A sum of squares for two coupled anharmonic coordinates

(a) A particle in two dimensions has H = −∇² + V with V = x⁴/2 + x²y² + y⁴/2 + x²/4 − y² (ħ²/2m = 1). E₀ is its lowest energy. Enclose E₀ between a sum of squares and a Gaussian.
(b) As in (a), with V = x⁴/2 + x²y² + 2y⁴ + x²/4 − y².
(c) As in (a), with V = x⁴/2 + x²y² + 9y⁴ + x²/4 − y².

Bounds are rounded outwards (lower ones down, upper ones up). Gaps and percentages come from the rounded numbers as printed.

(a) For any real vector field W, H = ΣAᵢ†Aᵢ + U with Aᵢ = ∂ᵢ + Wᵢ and U = V + div W − |W|². So E₀ ≥ min U.

W = (x/2, y/2) has div W = 1 and |W|² = x²/4 + y²/4, so
  U = x⁴/2 + x²y² + y⁴/2 − 5y²/4 + 1
    = x⁴/2 + (1/2)(y² − 5/4)² + x²y² + 7/32
and E₀ ≥ 7/32 > 0.218.

W = (5x/4, 5y/8) has div W = 15/8 and |W|² = 25x²/16 + 25y²/64, so
  U = x⁴/2 + x²y² + y⁴/2 − 21x²/16 − 89y²/64 + 15/8
    = (1/2)(x² + 19y²/20 − 113/80)² + (39/800)(y² − 1/2)² + x²y²/20 + x²/10 + 443/512
and E₀ ≥ 443/512 > 0.865.

Upper bound. Let ψ² be Gaussian with variances (α, β) and mean 0, so that its kinetic energy is 1/(4α) + 1/(4β). Here ⟨V⟩ = 3α²/2 + αβ + 3β²/2 + α/4 − β. With α = 2/5 and β = 3/5, E₀ ≤ (5/8 + 5/12) + (6/25 + 6/25 + 27/50 + 1/10 − 3/5) = 937/600 < 1.562.

So 0.865 ≤ E₀ ≤ 1.562, a gap of 35% of the zero-point energy (1.98). Numerically (uncertified) E₀ ≈ 1.4772. On the same scale the lower bounds 0.218 and 0.865 miss it by 64% and 31%, and the upper by 4.3%.

(b) W = (x, y) has div W = 2 and |W|² = x² + y², so
  U = x⁴/2 + x²y² + 2y⁴ − 3x²/4 − 2y² + 2
    = (1/2)(x² + y² − 3/4)² + (3/2)(y² − 5/12)² + 35/24
and E₀ ≥ 35/24 > 1.45.

Upper bound. Here ⟨V⟩ = 3α²/2 + αβ + 6β² + α/4 − β. With α = 1/3 and β = 1/3, E₀ ≤ (3/4 + 3/4) + (1/6 + 1/9 + 2/3 + 1/12 − 1/3) = 79/36 < 2.20.

So 1.45 ≤ E₀ ≤ 2.20, a gap of 34% of the zero-point energy (2.23). Numerically (uncertified) E₀ ≈ 2.108. On the same scale the lower bound misses it by 30%, and the upper by 4.1%.

(c) W = (x, y) has div W = 2 and |W|² = x² + y², so
  U = x⁴/2 + x²y² + 9y⁴ − 3x²/4 − 2y² + 2
    = (1/2)(x² + y² − 3/4)² + (17/2)(y² − 5/68)² + 455/272
and E₀ ≥ 455/272 > 1.67.

W = (x, 2y) has div W = 3 and |W|² = x² + 4y², so
  U = x⁴/2 + x²y² + 9y⁴ − 3x²/4 − 5y² + 3
    = (1/2)(x² + y² − 3/4)² + (17/2)(y² − 1/4)² + 35/16
and E₀ ≥ 35/16 > 2.18.

Upper bound. Here ⟨V⟩ = 3α²/2 + αβ + 27β² + α/4 − β. With α = 1/3 and β = 1/6, E₀ ≤ (3/4 + 3/2) + (1/6 + 1/18 + 3/4 + 1/12 − 1/6) = 113/36 < 3.14.

So 2.18 ≤ E₀ ≤ 3.14, a gap of 31% of the zero-point energy (3.08). Numerically (uncertified) E₀ ≈ 3.053. On the same scale the lower bounds 1.67 and 2.18 miss it by 45% and 28%, and the upper by 2.8%.